Choosing moments to bound the energy of a C₁₂H₁₂ hydrocarbon with one square in the Hubbard model

The molecule is C₁₂H₁₂, with the SMILES C=CC(=C)C=C1C(=C)C=C1C=C. Its 12 carbons, numbered in that order, have one π orbital each, and the 12 bonds are 1–2–3–4, 5–6–7–8, 9–10–11–12, 3–5, 6–10 and 7–9. The Hamiltonian is H = −t Σ hᵢⱼ + U Σ nᵢ↑nᵢ↓, where hᵢⱼ = Σσ (c†ᵢσ cⱼσ + h.c.) hops along a bond. Here t = 1 and U = 2, so energies are in units of t.

E₀ is the lowest energy of this finite lattice model with 12 π electrons. Which of 10 families of constraints raise a lower bound on it most?

Bounds are rounded outwards (lower ones down, upper ones up), and in the table of candidates, shares between 1.5% and 2% are rounded down. Unless stated otherwise, gaps and percentages come from the printed numbers.

The Hückel levels are ±2.398, ±1.842, ±1.287, ±0.885, ±0.529 and ±0.376, so 12 free electrons close a shell below a gap of 0.752, at a total of −14.63. With the interaction, the best determinant found, which breaks spin symmetry with |n↑ − n↓| up to 0.62, gives E₀ ≤ −8.7888, and a Lanczos vector of spin 0 over 853,776 determinants gives E₀ ≤ −9.7170. Their difference, 0.9282, serves as the correlation energy.

A ground state makes the matrix ⟨A†B⟩ positive semidefinite for A, B in any list of operators, and has ⟨A†(Σnᵢ − 12)⟩ = 0, so the least ⟨H⟩ under these conditions is a lower bound. The first list has 1, cᵢσ, nᵢ, nᵢ↑nᵢ↓, cᵢ↑cᵢ↓, the spins Sᵢ and their adjoints. Averaging over spin rotations and particle–hole conjugation leaves 312 unknown moments, and the bound is −14.6318, which up to rounding is no better than dropping the interaction. No state has the optimal moments found. They make atom 3 empty, single and double with probabilities p₀ = 0.000, p₁ = 1.000 and p₂ = 0.000, for which Cauchy–Schwarz limits √(⟨h₂₃⟩² + ⟨h₃₄⟩² + ⟨h₃₅⟩²) to √(8p₁)(√p₀ + √p₂) = 0.00, yet they have √(0.807² + 1.597² + 0.884²) = 2.00.

At atom 3 the equations of motion are
  [c₃↑, H] = −c₂↑ − c₄↑ − c₅↑ + 2n₃↓c₃↑,
  [n₃↓c₃↑, H] = 2n₃↓c₃↑ − (n₃↓c₂↑ − S⁻₃c₂↓ + c†₂↓c₃↑c₃↓) − (n₃↓c₄↑ − S⁻₃c₄↓ + c†₄↓c₃↑c₃↓) − (n₃↓c₅↑ − S⁻₃c₅↓ + c†₅↓c₃↑c₃↓).
They suggest some of these 10 candidates, each taken together with adjoints, spin-rotated images and i ↔ j:
- Hubbard operators: nᵢ↓cᵢ↑ on the 12 atoms
- bond hops: c†ᵢσ cⱼσ′ on the 12 bonds
- bond pairs: cᵢσ cⱼσ′ on the 12 bonds
- spin-dressed electrons: Sᶻᵢcⱼ↑ + S⁻ᵢcⱼ↓ on the 12 bonds
- pair-dressed holes: c†ⱼ↓cᵢ↑cᵢ↓ on the 12 bonds
- spin-3/2 operators: S⁺ᵢcⱼ↓ on the 12 bonds
- spin twists: Sᵢ×Sⱼ on the 12 bonds
- distant charge dressings: nᵢcₖ↑ on the 14 pairs i, k two bonds apart
- distant pair dressings: c†ₖ↓cᵢ↑cᵢ↓ on the 14 pairs i, k two bonds apart
- three-site density matrices: ρ ⪰ 0 on the 16 connected triples

Each round tries every candidate left. The table gives the share of the remaining gap that it closes, and the best is kept. A row ends when its family is kept, and too large means over 3500 moments. We stop after six rounds. Figures for sets whose bounds aren't printed use unrounded values.

candidate | round 1 | round 2 | round 3 | round 4 | round 5 | round 6
Hubbard operators | 90%
bond hops | 79% | 1% | 13% | 2% | 2% | 4%
bond pairs | 47% | 0% | 0% | 3% | 1.7% | 1%
spin-dressed electrons | 0% | 58%
pair-dressed holes | 55% | 10% | 10% | 20%
spin-3/2 operators | 0% | 0% | 19% | <0.1% | 0% | 0%
spin twists | 0% | 0% | 7% | 0% | 0% | 0%
distant charge dressings | 0% | 10% | 7% | 7% | 15% | too large
distant pair dressings | 0% | 8% | 5% | 9% | 17%
three-site density matrices | 71% | 17% | 29%

round | added | moments | largest block | seconds for the kept set | E₀ ≥ | gap/correlation energy
1 | Hubbard operators | 408 | 24 | 0.1 | −10.2157 | 54%
2 | spin-dressed electrons | 764 | 48 | 0.5 | −9.9288 | 23%
3 | three-site density matrices | 1228 | 48 | 2.4 | −9.8683 | 16%
4 | pair-dressed holes | 1704 | 72 | 4.1 | −9.8375 | 13%
5 | distant pair dressings | 2634 | 100 | 12 | −9.8175 | 11%
6 | bond hops | 2920 | 100 | 16 | −9.8134 | 10%

The spin-dressed electrons work together with the Hubbard operators: they raise the bound by under 0.001 in round 1, but by 0.2869 in round 2. Once the Hubbard operators are in, the gain from bond hops falls from 3.870 to 0.005. Leaving one family out of the final set multiplies its gap by 2.5 (Hubbard operators), 2.3 (spin-dressed electrons), 1.22 (three-site density matrices), 1.37 (pair-dressed holes), 1.22 (distant pair dressings) and 1.04 (bond hops).

Here are some uncertified moments of the optima found, beside the trial state's. Spin correlations are left out where the energy needn't fix them yet.

moment | round 1 | round 2 | round 6 | trial state
⟨n₁↑n₁↓⟩ | 0.120 | 0.133 | 0.139 | 0.141
⟨n₂↑n₂↓⟩ | 0.151 | 0.159 | 0.162 | 0.163
⟨n₃↑n₃↓⟩ | 0.166 | 0.179 | 0.181 | 0.184
⟨n₄↑n₄↓⟩ | 0.095 | 0.119 | 0.128 | 0.138
⟨n₅↑n₅↓⟩ | 0.135 | 0.153 | 0.161 | 0.168
⟨h₁₂⟩ | 1.590 | 1.622 | 1.634 | 1.653
⟨h₂₃⟩ | 0.853 | 0.806 | 0.791 | 0.765
⟨h₃₄⟩ | 1.343 | 1.405 | 1.423 | 1.470
⟨h₃₅⟩ | 0.936 | 0.903 | 0.887 | 0.837
⟨h₅₆⟩ | 1.316 | 1.380 | 1.408 | 1.452
⟨S₁·S₂⟩ | – | −0.456 | −0.450 | −0.456
⟨S₂·S₃⟩ | – | −0.148 | −0.103 | −0.091
⟨S₃·S₄⟩ | – | −0.360 | −0.350 | −0.361
⟨S₃·S₅⟩ | – | −0.171 | −0.134 | −0.109

The mean occupations per one-electron orbital, each rounded on its own, are:

level | round 1 | round 2 | round 6 | trial state
−2.398 | 1.979 | 1.966 | 1.965 | 1.963
−1.842 | 1.965 | 1.953 | 1.952 | 1.948
−1.287 | 1.932 | 1.930 | 1.925 | 1.924
−0.885 | 1.871 | 1.894 | 1.896 | 1.899
−0.529 | 1.727 | 1.812 | 1.827 | 1.850
−0.376 | 1.601 | 1.722 | 1.769 | 1.817
0.376 | 0.399 | 0.278 | 0.231 | 0.183
0.529 | 0.273 | 0.188 | 0.173 | 0.150
0.885 | 0.129 | 0.106 | 0.104 | 0.101
1.287 | 0.068 | 0.070 | 0.075 | 0.076
1.842 | 0.035 | 0.047 | 0.048 | 0.052
2.398 | 0.021 | 0.035 | 0.035 | 0.037

With the multipliers checked in interval arithmetic, the families kept give −9.8134 ≤ E₀ ≤ −9.7170. For other values of U, here is the bracket with the first list and Hubbard operators, and the share of it that one more family closes.

U | 1 | 4 | 8 | 16
E₀ ≤ | −11.907 | −6.705 | −3.875 | −2.033
E₀ ≥ | −12.073 | −7.716 | −5.021 | −2.837
bond hops | 0% | 4% | 4% | 2%
bond pairs | 0% | 0% | 0% | 0%
spin-dressed electrons | 56% | 57% | 58% | 61%
pair-dressed holes | 13% | 7% | 5% | 2%
spin-3/2 operators | 0% | 0% | 0% | 0%
spin twists | 0% | 0% | 0% | 0%
distant charge dressings | 16% | 5% | 1% | 0.2%
distant pair dressings | 13% | 3% | 1% | 0.1%
three-site density matrices | 11% | 25% | 34% | 40%